# Second-order perturbation theory made rigorous with dressed annihilators: 4 electrons in 4 orbitals of BCl at 1.39 Å

BCl, with its nuclei 1.39 Å apart along z. We keep 4 electrons in 4 localized RHF/cc-pVDZ orbitals, and freeze the other 18. Filled in the mean field: 1 = sp(B), 2 = πy(B–Cl). Empty: 3 = πx*(B–Cl), 4 = πy*(B–Cl).

H = Σ h_pq E_pq + ½ Σ (pq|rs) (E_pq E_rs − δ_qr E_ps), where E_pq = a†_p↑ a_q↑ + a†_p↓ a_q↓. It is defined by these rounded integrals, in units of 5 millihartree, with h_pq = h_qp and (pq|rs) = (qp|rs) = (rs|pq). Any others are zero.
h11 = −277, h22 = −329, h33 = −255, h44 = −253, h24 = −9
(11|11) = 99, (11|22) = 55, (11|33) = 86, (11|44) = 86, (22|22) = 102, (22|33) = 68, (22|44) = 72, (33|33) = 92, (33|44) = 84, (44|44) = 92
(12|12) = 1, (13|13) = 14, (14|14) = 14, (23|23) = 1, (24|24) = 11, (34|34) = 4
(11|24) = 12, (22|24) = −12, (33|24) = 8, (44|24) = 10
(12|14) = 4, (23|34) = 1

Proved bounds are rounded outwards, and the gaps between them come from the printed numbers. Means, estimates and other approximate numbers below are rounded one at a time, so a list of them can miss its exact total in the last digit, and one that shows as zero may just be small.

The aim is to bound the lowest energy E of 4 electrons from below. The plan, which follows Hastings, is to square operators that annihilate the ground state to first order in the repulsion. Write E12 for E_pq with p = 1 and q = 2, n1 = E11, T12 = E12 + E21, a1 = a_1↑ and |A|² = A†A.

## Normal order about the mean field

The mean-field determinant Φ = |2200⟩ has the energy −793, which is worked out below. Let i and j run over its filled orbitals and a and b over its empty ones, and count holes and excited electrons by x1 = 2 − n1, x2 = 2 − n2, x3 = n3 and x4 = n4. Then
H = −793 + F + V + V† + W,
where V = ½ Σ (ia|jb) E_ai E_bj excites two electrons:
V = 7 E31² + 7 E41² + 0.5 E32² + 5.5 E42²
W is the rest of the repulsion, written with operators X_pq (p ≤ q) that give zero on Φ: the de-excitations E_ia, the T_ij and T_ab, and δn_p, which is n_p less its value in Φ. It is Σ (pq|rs) X_pq† X_rs, with a factor ½ on each term in which neither X is a de-excitation. That leaves a one-electron operator F. It is the Fock operator, measured from Φ,
69 x1 + 118 x2 + 38 x3 + 38 x4 − T24
less the self-repulsion that W gives to a single hole or excited electron, which is ½ Σ_k (ik|kj) or ½ Σ_c (ac|cb), summed over the orbitals on its own side:
F = 19 x1 + 66.5 x2 − 10 x3 − 10 x4 − T24

## A trial state

H is small enough to diagonalize numerically, so we use the ground state and its energy to choose a short trial state, allowing up to seven configurations and 26 determinants in all. For an upper bound, mix these configurations, where |2200⟩ means a†_1↑ a†_1↓ a†_2↑ a†_2↓ acting on the vacuum, and so on:
φ1 = |2200⟩
φ2 = |0220⟩
φ3 = |0202⟩
φ4 = |2002⟩
The determinant |2200⟩ has the energy −2·277 − 2·329 + 99 + 102 + 4·55 − 2·1 = −793. By the Slater–Condon rules, the lower triangle of ⟨φi|H + 793|φj⟩ is
φ1: 0
φ2: 14, 89
φ3: 14, 4, 89
φ4: 11, 0, 1, 240
Take ψ = 20 φ1 − 3 φ2 − 3 φ3 − φ4. Then ⟨ψ|H + 793|ψ⟩ = −1880 and ⟨ψ|ψ⟩ = 419, so E ≤ −793 − 1880/419 ≤ −797.48.

For comparison, second-order perturbation theory lowers the energy by Σ (ia|jb)(2 (ia|jb) − (ib|ja))/(ε_a + ε_b − ε_i − ε_j). With the diagonal of the Fock matrix as ε, and one term for each set of orbitals, that is 196/214 + 196/214 + 1/312 + 121/312 ≈ 2.22. It is an estimate, and not a bound in either direction.

## Dropping the rest of the repulsion

W gives zero on Φ, so dropping it costs nothing at first order. But it has to be nonnegative, and the factor ½, or the rounding of the integrals, can spoil that. Here T12² has the coefficient 0.5, |E14|² has 14 and each of their cross terms 4, whose square is more than the product. Add a little of some |X|², and pay for that out of F, using |E_ia|² ≤ x_i + x_a, δn_p² ≤ 2 x_p, and T_pq² ≤ 2 x_p + 2 x_q for two filled or two empty orbitals. Where W has some to spare, it can give to F instead, because an integer q has q² ≥ ±q. We tune these amounts numerically for the best bound, together with the weights of the squares in the next section.

Since the δn add up to zero, δn4 can be eliminated, and an exact Cholesky factorization of the coefficients then shows that
W + 19 δn2² + 0.7 T12² + 0.4|E24|² − 5.4 δn1² − 2.5 δn3² ≥ 0.
The terms after W are at most −4 x1 + 39.8 x2 − 2.5 x3 + 0.4 x4, which comes out of F.

## Dressing the annihilators

To first order the ground state is (1 − ½ Σ t_iajb E_ai E_bj) Φ, for some amplitudes t. To that order it is annihilated by a_a + θ_a and by a_i† + θ_i, where
θ_a = Σ t_iajb a_i E_bj (summed over i, j, b) and θ_i = −Σ t_iajb a_a† E_bj (summed over a, j, b).
Square each of these with a weight w_p, and add its partner w_p |θ_p†|², and the same for spin down. The squares contain w_p x_p, which comes out of F. Their cross terms add up to exactly V + V† if
t_iajb = (ia|jb)/(w_i + w_a + w_j + w_b).
What remains is the anticommutator w_p (θ†θ + θθ†), in which the partner has cancelled the terms with six fermion operators. To bound it, expand θ = Σ c_m m, where each m is a different product of three operators that create holes or excited electrons. Each m†m + mm† is at most 1. If m and m′ have no factor in common, m† anticommutes with m′. If they share one or two factors, their cross terms are at most ½ |c c′| or |c c′| times the number of holes and excited electrons in the spin orbitals that they don't share.

The constants add up to the second-order formula with w_a in place of ε_a and −w_i in place of ε_i, so the weights should be as large as F allows. Its coefficients of x, after paying for W, are (23, 26.7, −7.5, −10.4). There are as many holes as excited electrons, so a chemical potential can move any amount from one side to the other. Only the sums w_i + w_a matter, and the tightest limit is about w1 + w4 ≤ 12.6. It can be worth exceeding a limit, but then the leftover one-electron operator goes negative, and that is paid for below. To avoid that, some must also be kept back for the cross terms, and a term b T_pq between two filled or two empty orbitals needs the amounts kept back from them to have a product of about b² or more. We alternate between tuning and adjusting what is kept back for the cross terms, and stop after three adjustments. Tuning the weights numerically, together with the changes to W, gives
w1 = 4.7, w2 = 7.7, w3 = 6.7, w4 = 4.7
The second-order formula then gives 196/22.8 + 196/18.8 + 1/28.8 + 121/24.8 ≈ 23.94.
That is about 5.3 times what the trial state gains, and the largest amplitude is about 0.74. These weights are too small for this construction to do well alone.

## Dressing the de-excitations too

The squares would vanish on the ground state, to first order, if their amplitudes were right. But moving the pair from 1 to 4 has t ≈ 0.74, against 0.15 in ψ, because its denominator is too small. The dropped W contains (ia|ia) |E_ia|², which repels the state in which both electrons have moved from i to a. So keep a part k |E_ia|² back from W, and dress it as well. Between the occupations (2, 0) and (0, 2) of i and a, |E_ia|² + t (E_ai² + E_ia²) + 2t² is at least the square 2 (t, 1)ᵀ(t, 1), and elsewhere it is nonnegative. That adds 2k to the denominator D = 2 w_i + 2 w_a of this one amplitude. If all of K = (ia|ia) could be kept, the gain would be K²/D − K²/(D + 2K).

| i → a | K | D | estimated gain |
| --- | --- | --- | --- |
| 1 → 3 | 14 | 22.8 | 4.74 |
| 1 → 4 | 14 | 18.8 | 6.24 |
| 2 → 3 | 1 | 28.8 | 0.00 |
| 2 → 4 | 11 | 24.8 | 2.29 |

But the more is kept, the more it costs to keep the rest of W nonnegative. In this step we consider only the de-excitations whose estimated gains are over 8% of the largest, and at most the first four of those. Try it for 1 → 3, 1 → 4 and 2 → 4. Tuning everything again keeps little or nothing for 2 → 4, so leave that one out and tune once more. That gives k = 13.9 for 1 → 3 and k = 6.3 for 1 → 4.

Since the δn add up to zero, δn4 can be eliminated, and an exact Cholesky factorization of the coefficients then shows that
W − 13.9|E13|² − 6.3|E14|² + 14 δn2² + 1.7 T12² + 2|E24|² − 5.2 δn1² − 1.4 δn3² ≥ 0.
Apart from those kept back, the terms after W are at most −1.8 x1 + 33.4 x2 − 1.4 x3 + 2 x4, which comes out of F.

The weights from the same tuning are
w1 = 3.8, w2 = 12, w3 = 6.8, w4 = 3.8
for which the second-order formula gives 196/49 + 196/27.8 + 1/37.6 + 121/31.6 ≈ 14.91.
With Σ for the sum over the two spins, and rounding up,
θ1 = −(14/49) a3†E31 − (14/27.8) a4†E41
3.8 Σ (θ1†θ1 + θ1θ1†) ≤ 2.55 + 0.55 x3 + 0.55 x4
θ2 = −(1/37.6) a3†E32 − (11/31.6) a4†E42
12 Σ (θ2†θ2 + θ2θ2†) ≤ 2.93 + 0.12 x3 + 0.12 x4
θ3 = (14/49) a1E31 + (1/37.6) a2E32
6.8 Σ (θ3†θ3 + θ3θ3†) ≤ 1.12 + 0.06 x1 + 0.06 x2
θ4 = (14/27.8) a1E41 + (11/31.6) a2E42
3.8 Σ (θ4†θ4 + θ4θ4†) ≤ 2.85 + 0.67 x1 + 0.67 x2
13.9 (|E13|² + (14/49)(E31² + E13²)) ≥ −2.27
6.3 (|E14|² + (14/27.8)(E41² + E14²)) ≥ −3.2

Subtracting all this leaves the one-electron operator
16.27 x1 + 20.37 x2 − 16.07 x3 − 16.47 x4 − T24
It is zero in Φ. Filling the lowest eigenvectors of its matrix, with their eigenvalues bounded in exact arithmetic, shows that it is never below −0.49. Hence
E ≥ −793 − 2.55 − 2.93 − 1.12 − 2.85 − 2.27 − 3.2 − 0.49 = −808.41

The lower bound is at most 10.93 below the upper bound. Evaluating each nonnegative part in ψ shows where that slack lies.

| part | slack |
| --- | --- |
| the squares of the dressed operators | 4.99 |
| their partners | 0.20 |
| the bounds on the anticommutators | 0.27 |
| the dressed E13 | 0.59 |
| the dressed E14 | 1.65 |
| the dropped W, and the bounds on the terms added to it | 2.71 |
| the leftover one-electron operator | 0.51 |
| rounding of the total and of the rows above | 0.01 |

## Result

So −808.41 ≤ E ≤ −797.48 is proved for this Hamiltonian. The window is 10.93 wide (about 55 millihartree), against the 4.48 by which the upper bound lies below the mean-field determinant. Diagonalizing in floating point gives E ≈ −797.58, which isn't part of the proof.

# The same method for two empty orbitals and two lone pairs of BCl at 1.80 Å

BCl, with its nuclei 1.80 Å apart along z. We keep 4 electrons in 4 localized RHF/cc-pVDZ orbitals, and freeze the other 18. Filled in the mean field: 1 = s(B), 2 = py(Cl). Empty: 3 = px(B), 4 = py(B).

H = Σ h_pq E_pq + ½ Σ (pq|rs) (E_pq E_rs − δ_qr E_ps), where E_pq = a†_p↑ a_q↑ + a†_p↓ a_q↓. It is defined by these rounded integrals, in units of 5 millihartree, with h_pq = h_qp and (pq|rs) = (qp|rs) = (rs|pq). Any others are zero.
h11 = −282, h22 = −295, h33 = −250, h44 = −249, h24 = −4
(11|11) = 99, (11|22) = 47, (11|33) = 88, (11|44) = 88, (22|22) = 100, (22|33) = 56, (22|44) = 58, (33|33) = 93, (33|44) = 84, (44|44) = 93
(12|12) = 1, (13|13) = 17, (14|14) = 17, (23|23) = 1, (24|24) = 7, (34|34) = 5
(11|24) = 10, (22|24) = −12, (33|24) = 7, (44|24) = 9
(12|14) = 3, (23|34) = 1

The aim is to bound the lowest energy E of 4 electrons from below.

## Normal order about the mean field

The mean-field determinant Φ = |2200⟩ has the energy −769, which is worked out below. Let i and j run over its filled orbitals and a and b over its empty ones, and count holes and excited electrons by x1 = 2 − n1, x2 = 2 − n2, x3 = n3 and x4 = n4. Then
H = −769 + F + V + V† + W,
where V = ½ Σ (ia|jb) E_ai E_bj excites two electrons:
V = 8.5 E31² + 8.5 E41² + 0.5 E32² + 3.5 E42²
W is the rest of the repulsion, written with operators X_pq (p ≤ q) that give zero on Φ: the de-excitations E_ia, the T_ij and T_ab, and δn_p, which is n_p less its value in Φ. That leaves a one-electron operator F. It is the Fock operator, measured from Φ,
90 x1 + 102 x2 + 20 x3 + 19 x4 + T24
less the self-repulsion that W gives to a single hole or excited electron, which is ½ Σ_k (ik|kj) or ½ Σ_c (ac|cb), summed over the orbitals on its own side:
F = 40 x1 + 51.5 x2 − 29 x3 − 30 x4 + T24

## A trial state

H is small enough to diagonalize numerically, so we use the ground state and its energy to choose a short trial state, allowing up to seven configurations and 26 determinants in all. For an upper bound, mix these configurations, where |2200⟩ means a†_1↑ a†_1↓ a†_2↑ a†_2↓ acting on the vacuum, and so on:
φ1 = |2200⟩
φ2 = |0202⟩
φ3 = |0220⟩
φ4 = |2002⟩
The determinant |2200⟩ has the energy −2·282 − 2·295 + 99 + 100 + 4·47 − 2·1 = −769. By the Slater–Condon rules, the lower triangle of ⟨φi|H + 769|φj⟩ is
φ1: 0
φ2: 17, 92
φ3: 17, 5, 94
φ4: 7, 1, 0, 217
Take ψ = 50 φ1 − 8 φ2 − 8 φ3 − 2 φ4. Then ⟨ψ|H + 769|ψ⟩ = −15156 and ⟨ψ|ψ⟩ = 2632, so E ≤ −769 − 15156/2632 ≤ −774.75.

For comparison, second-order perturbation theory lowers the energy by Σ (ia|jb)(2 (ia|jb) − (ib|ja))/(ε_a + ε_b − ε_i − ε_j). With the diagonal of the Fock matrix as ε, and one term for each set of orbitals, that is 289/220 + 289/218 + 1/244 + 49/242 ≈ 2.85.

## Dropping the rest of the repulsion

W gives zero on Φ, so dropping it costs nothing at first order. But it has to be nonnegative, and the factor ½, or the rounding of the integrals, can spoil that. Here T12² has the coefficient 0.5, |E14|² has 17 and each of their cross terms 3, whose square is more than the product. Add a little of some |X|², and pay for that out of F, using |E_ia|² ≤ x_i + x_a, δn_p² ≤ 2 x_p, and T_pq² ≤ 2 x_p + 2 x_q for two filled or two empty orbitals. Where W has some to spare, it can give to F instead, because an integer q has q² ≥ ±q.

Since the δn add up to zero, δn4 can be eliminated, and an exact Cholesky factorization of the coefficients then shows that
W + 0.5 δn4² + 0.1 T12² + 4.7|E24|² − 2.6 δn1² − 3.6 δn3² − 5.3(δn1 + δn3)² ≥ 0.
Use (δn1 + δn3)² ≥ x1 − x3. The terms after W are at most −7.7 x1 + 4.9 x2 + 1.7 x3 + 5.7 x4, which comes out of F.

## Dressing the annihilators

The constants add up to the second-order formula with w_a in place of ε_a and −w_i in place of ε_i, so the weights should be as large as F allows. Its coefficients of x, after paying for W, are (47.7, 46.6, −30.7, −35.7). Only the sums w_i + w_a matter, and the tightest limit is about w2 + w4 ≤ 10.9. It can be worth exceeding a limit, but then the leftover one-electron operator goes negative, and that is paid for below. Tuning the weights numerically, together with the changes to W, gives
w1 = 7.3, w2 = 3.3, w3 = 6.6, w4 = 3.3
The second-order formula then gives 289/27.8 + 289/21.2 + 1/19.8 + 49/13.2 ≈ 27.79.
That is about 4.8 times what the trial state gains, and the largest amplitude is about 0.80. These weights are too small for this construction to do well alone.

## Dressing the de-excitations too

The squares would vanish on the ground state, to first order, if their amplitudes were right. But moving the pair from 1 to 4 has t ≈ 0.80, against 0.16 in ψ, because its denominator is too small. So keep a part k |E_ia|² back from W, and dress it as well.

| i → a | K | D | estimated gain |
| --- | --- | --- | --- |
| 1 → 3 | 17 | 27.8 | 5.72 |
| 1 → 4 | 17 | 21.2 | 8.40 |
| 2 → 3 | 1 | 19.8 | 0.00 |
| 2 → 4 | 7 | 13.2 | 1.91 |

Try it for 1 → 3, 1 → 4 and 2 → 4. Tuning everything again keeps little or nothing for 2 → 4, so leave that one out and tune once more. That gives k = 16.9 for 1 → 3 and k = 10.1 for 1 → 4.

Since the δn add up to zero, δn4 can be eliminated, and an exact Cholesky factorization of the coefficients then shows that
W − 16.9|E13|² − 10.1|E14|² + 0.9 T12² + 4.9|E24|² − 2.1 δn1² − 4 δn3² − 4.6(δn1 + δn3)² ≥ 0.
Use (δn1 + δn3)² ≥ x1 − x3. Apart from those kept back, the terms after W are at most −4.9 x1 + 6.7 x2 + 0.6 x3 + 4.9 x4, which comes out of F.

The weights from the same tuning are
w1 = 5.3, w2 = 3.6, w3 = 8.3, w4 = 3.6
for which the second-order formula gives 289/61 + 289/38 + 1/23.8 + 49/14.4 ≈ 15.79.
With Σ for the sum over the two spins, and rounding up,
θ1 = −(17/61) a3†E31 − (17/38) a4†E41
5.3 Σ (θ1†θ1 + θ1θ1†) ≤ 2.95 + 0.67 x3 + 0.67 x4
θ2 = −(1/23.8) a3†E32 − (7/14.4) a4†E42
3.6 Σ (θ2†θ2 + θ2θ2†) ≤ 1.72 + 0.08 x3 + 0.08 x4
θ3 = (17/61) a1E31 + (1/23.8) a2E32
8.3 Σ (θ3†θ3 + θ3θ3†) ≤ 1.32 + 0.1 x1 + 0.1 x2
θ4 = (17/38) a1E41 + (7/14.4) a2E42
3.6 Σ (θ4†θ4 + θ4θ4†) ≤ 3.15 + 0.79 x1 + 0.79 x2
16.9 (|E13|² + (17/61)(E31² + E13²)) ≥ −2.63
10.1 (|E14|² + (17/38)(E41² + E14²)) ≥ −4.05

Subtracting all this leaves the one-electron operator
38.71 x1 + 40.31 x2 − 38.65 x3 − 39.25 x4 + T24
It is zero in Φ. Filling the lowest eigenvectors of its matrix, with their eigenvalues bounded in exact arithmetic, shows that it is never below −1.21. Hence
E ≥ −769 − 2.95 − 1.72 − 1.32 − 3.15 − 2.63 − 4.05 − 1.21 = −786.03

The lower bound is at most 11.28 below the upper bound.

| part | slack |
| --- | --- |
| the squares of the dressed operators | 4.62 |
| their partners | 0.23 |
| the bounds on the anticommutators | 0.32 |
| the dressed E13 | 0.59 |
| the dressed E14 | 1.79 |
| the dropped W, and the bounds on the terms added to it | 2.53 |
| the leftover one-electron operator | 1.19 |
| rounding of the total and of the rows above | 0.01 |

## Result

So −786.03 ≤ E ≤ −774.75 is proved for this Hamiltonian. The window is 11.28 wide (about 56 millihartree), against the 5.75 by which the upper bound lies below the mean-field determinant. Diagonalizing in floating point gives E ≈ −774.81, which isn't part of the proof.

# The same method for 4 electrons in 5 orbitals of the cation C[C+](F)F with its C1–C2 bond stretched to 1.60 Å

The cation C₂H₃F₂⁺ (SMILES C[C+](F)F, with its heavy atoms numbered from the left), with its C1–C2 bond stretched from 1.41 to 1.60 Å. Bond lengths in Å: C1–H7 1.09. We keep 4 electrons in 5 localized RHF/6-31G orbitals, and freeze the other 28. Filled in the mean field: 1 = σ(C1–C2), 2 = σ(C1–H7). Empty: 3 = p(C2), 4 = σ*(C1–H7), 5 = σ*(C1–C2).

H = Σ h_pq E_pq + ½ Σ (pq|rs) (E_pq E_rs − δ_qr E_ps), where E_pq = a†_p↑ a_q↑ + a†_p↓ a_q↓. It is defined by these rounded integrals, in millihartree, with h_pq = h_qp and (pq|rs) = (qp|rs) = (rs|pq). Any others are zero.
h11 = −2552, h22 = −2391, h33 = −1655, h44 = −1474, h55 = −1771, h12 = −124, h14 = −37, h15 = −105, h24 = −157, h25 = −70, h45 = −51
(11|11) = 689, (11|22) = 381, (11|33) = 499, (11|44) = 364, (11|55) = 604, (22|22) = 689, (22|33) = 259, (22|44) = 636, (22|55) = 451, (33|33) = 567, (33|44) = 248, (33|55) = 433, (44|44) = 643, (44|55) = 433, (55|55) = 617
(12|12) = 14, (13|13) = 49, (14|14) = 12, (15|15) = 146, (23|23) = 2, (24|24) = 156, (25|25) = 29, (34|34) = 2, (35|35) = 28, (45|45) = 24
(11|12) = 17, (11|14) = −2, (11|15) = −61, (11|24) = 81, (11|25) = 36, (11|45) = 14, (22|12) = 14, (22|14) = 25, (22|15) = 92, (22|24) = 6, (22|25) = 7, (22|45) = 8, (33|12) = 3, (33|14) = −6, (33|15) = −117, (33|24) = 37, (33|25) = 21, (33|45) = 10, (44|12) = 6, (44|14) = 21, (44|15) = 89, (44|24) = −32, (44|25) = 1, (44|45) = 3, (55|12) = 14, (55|14) = −1, (55|15) = 23, (55|24) = 109, (55|25) = 23, (55|45) = 2
(12|14) = 11, (12|15) = 9, (12|24) = 10, (12|25) = 17, (12|45) = 14, (13|23) = −3, (13|34) = −3, (13|35) = −35, (14|15) = 7, (14|24) = −6, (14|25) = 13, (14|45) = 15, (15|24) = 36, (15|25) = −3, (15|45) = −6, (23|34) = 2, (23|35) = 2, (24|25) = 8, (24|45) = −6, (25|45) = 22, (34|35) = 2

The aim is to bound the lowest energy E of 4 electrons from below.

## Normal order about the mean field

The mean-field determinant Φ = |22000⟩ has the energy −7012, which is worked out below. Let i and j run over its filled orbitals and a and b over its empty ones, and count holes and excited electrons by x1 = 2 − n1, x2 = 2 − n2, x3 = n3, x4 = n4 and x5 = n5. Then
H = −7012 + F + V + V† + W,
where V = ½ Σ (ia|jb) E_ai E_bj excites two electrons:
V = 24.5 E31² − 3 E31E32 + 6 E41² + 7 E41E51 − 6 E41E42 + 13 E41E52 + 73 E51² + 36 E51E42 − 3 E51E52 + E32² + 78 E42² + 8 E42E52 + 14.5 E52²
W is the rest of the repulsion, written with operators X_pq (p ≤ q) that give zero on Φ: the de-excitations E_ia, the T_ij and T_ab, and δn_p, which is n_p less its value in Φ. That leaves a one-electron operator F. It is the Fock operator, measured from Φ,
1115 x1 + 954 x2 − 190 x3 + 358 x4 + 164 x5 − 93 T12 + T14 + T15 − 22 T45
less the self-repulsion that W gives to a single hole or excited electron, which is ½ Σ_k (ik|kj) or ½ Σ_c (ac|cb), summed over the orbitals on its own side:
F = 763.5 x1 + 602.5 x2 − 488.5 x3 + 23.5 x4 − 170.5 x5 − 77.5 T12 + T14 + T15 − 25.5 T45

## A trial state

H is small enough to diagonalize numerically, so we use the ground state and its energy to choose a short trial state, allowing up to seven configurations and 26 determinants in all. For an upper bound, mix these configurations, where |↑↓0↑↓⟩ means a†_1↑ a†_2↓ a†_4↑ a†_5↓ acting on the vacuum, and so on:
φ1 = |22000⟩
φ2 = |20020⟩
φ3 = |02002⟩
φ4 = |02200⟩
φ5 = |↑↑0↓↓⟩ − 2|↑↓0↑↓⟩ + |↑↓0↓↑⟩ + |↓↑0↑↓⟩ − 2|↓↑0↓↑⟩ + |↓↓0↑↑⟩
φ6 = |20002⟩
φ7 = |00022⟩
The determinant |22000⟩ has the energy −2·2552 − 2·2391 + 689 + 689 + 4·381 − 2·14 = −7012. By the Slater–Condon rules, the lower triangle of ⟨φi|H + 7012|φj⟩ is
φ1: 0
φ2: 156, 1724
φ3: 146, 0, 1740
φ4: 49, 0, 28, 1208
φ5: 216, 132, 132, 0, 21864
φ6: 29, 24, 14, 0, −84, 1796
φ7: 0, 146, 156, 0, 216, 12, 3466
Take ψ = 100 φ1 − 9 φ2 − 8 φ3 − 4 φ4 − φ5 − φ6 + φ7. Then ⟨ψ|H + 7012|ψ⟩ = −303954 and ⟨ψ|ψ⟩ = 10175, so E ≤ −7012 − 303954/10175 ≤ −7041.8.

For comparison, second-order perturbation theory lowers the energy by Σ (ia|jb)(2 (ia|jb) − (ib|ja))/(ε_a + ε_b − ε_i − ε_j). With the diagonal of the Fock matrix as ε, and one term for each set of orbitals, that is 2401/1850 + 18/1689 + 144/2946 + 98/2752 + 72/2785 + 3988/2591 + 21316/2558 + 18/2397 + 4/1528 + 24336/2624 + 128/2430 + 841/2236 ≈ 21.0.

## Dropping the rest of the repulsion

W gives zero on Φ, so dropping it costs nothing at first order. But it has to be nonnegative, and the factor ½, or the rounding of the integrals, can spoil that. Here |E13|² has the coefficient 49, T35² has 14 and each of their cross terms −35, whose square is more than the product. Add a little of some |X|², and pay for that out of F, using |E_ia|² ≤ x_i + x_a, δn_p² ≤ 2 x_p, and T_pq² ≤ 2 x_p + 2 x_q for two filled or two empty orbitals. Where W has some to spare, it can give to F instead, because an integer q has q² ≥ ±q.

Since the δn add up to zero, δn5 can be eliminated, and an exact Cholesky factorization of the coefficients then shows that
W + 13 δn4² + 26 δn5² + 6 T12² + 22|E14|² + 49|E15|² + |E23|² + 15|E25|² + 3 T34² + 12 T35² + 5 T45² − 17 δn1² − 23 δn2² − 35 δn3² − 2(δn1 + δn5)² ≥ 0.
Use (δn1 + δn5)² ≥ x1 − x5. The terms after W are at most 64 x1 + 5 x2 − 4 x3 + 64 x4 + 152 x5, which comes out of F.

## Dressing the annihilators

The constants add up to the second-order formula with w_a in place of ε_a and −w_i in place of ε_i, so the weights should be as large as F allows. Its coefficients of x, after paying for W, are (699.5, 597.5, −484.5, −40.5, −322.5). Only the sums w_i + w_a matter, and the tightest limit is about w2 + w3 ≤ 113. It can be worth exceeding a limit, but then the leftover one-electron operator goes negative, and that is paid for below. Tuning the weights numerically, together with the changes to W, gives
w1 = 109, w2 = 1, w3 = 1, w4 = 395, w5 = 130
The second-order formula then gives 2401/220 + 18/112 + 144/1008 + 98/743 + 72/900 + 3988/635 + 21316/478 + 18/370 + 4/4 + 24336/792 + 128/527 + 841/262 ≈ 97.5.
With Σ for the sum over the two spins, and rounding up,
θ1 = −(49/220) a3†E31 + (3/112) a3†E32 − (12/1008) a4†E41 − (7/743) a4†E51 + (6/900) a4†E42 − (13/635) a4†E52 − (7/743) a5†E41 − (146/478) a5†E51 − (36/635) a5†E42 + (3/370) a5†E52
109 Σ (θ1†θ1 + θ1θ1†) ≤ 32.5 + 3.1 x1 + 3.4 x2 + 8.5 x3 + 4.3 x4 + 11.3 x5
θ2 = (3/112) a3†E31 − (2/4) a3†E32 + (6/900) a4†E41 − (36/635) a4†E51 − (156/792) a4†E42 − (8/527) a4†E52 − (13/635) a5†E41 + (3/370) a5†E51 − (8/527) a5†E42 − (29/262) a5†E52
1 Σ (θ2†θ2 + θ2θ2†) ≤ 0.7 + 0.1 x1 + 0.1 x2 + 0.2 x3 + 0.2 x4 + 0.2 x5
θ3 = (49/220) a1E31 − (3/112) a1E32 − (3/112) a2E31 + (2/4) a2E32
1 Σ (θ3†θ3 + θ3θ3†) ≤ 0.7 + 0.2 x1 + 0.2 x2
θ4 = (12/1008) a1E41 + (7/743) a1E51 − (6/900) a1E42 + (13/635) a1E52 − (6/900) a2E41 + (36/635) a2E51 + (156/792) a2E42 + (8/527) a2E52
395 Σ (θ4†θ4 + θ4θ4†) ≤ 35 + 9.2 x1 + 8.7 x2 + 6.3 x4 + 7.8 x5
θ5 = (7/743) a1E41 + (146/478) a1E51 + (36/635) a1E42 − (3/370) a1E52 + (13/635) a2E41 − (3/370) a2E51 + (8/527) a2E42 + (29/262) a2E52
130 Σ (θ5†θ5 + θ5θ5†) ≤ 28.9 + 9 x1 + 9.2 x2 + 4.3 x4 + 3.9 x5

Subtracting all this leaves the one-electron operator
568.9 x1 + 574.9 x2 − 494.2 x3 − 450.6 x4 − 475.7 x5 − 77.5 T12 + T14 + T15 − 25.5 T45
It is zero in Φ. Filling the lowest eigenvectors of its matrix, with their eigenvalues bounded in exact arithmetic, shows that it is never below −0.7. Hence
E ≥ −7012 − 32.5 − 0.7 − 0.7 − 35 − 28.9 − 0.7 = −7110.5

The lower bound is at most 68.7 below the upper bound.

| part | slack |
| --- | --- |
| the squares of the dressed operators | 47.4 |
| their partners | 0.8 |
| the bounds on the anticommutators | 1.8 |
| the dropped W, and the bounds on the terms added to it | 14.3 |
| the leftover one-electron operator | 4.4 |

We also tried keeping parts of |E13|², |E15|² and |E24|² back from W and dressing them too, but that didn't raise the bound, so we stay with the simpler proof. For such a try we roughly estimate each de-excitation's gain, and take up to four, in the order of their orbitals, from those whose estimates are over 8% of the largest.

## Result

So −7110.5 ≤ E ≤ −7041.8 is proved for this Hamiltonian. The window is 68.7 millihartree wide, against the 29.8 by which the upper bound lies below the mean-field determinant. Diagonalizing in floating point gives E ≈ −7042.7, which isn't part of the proof.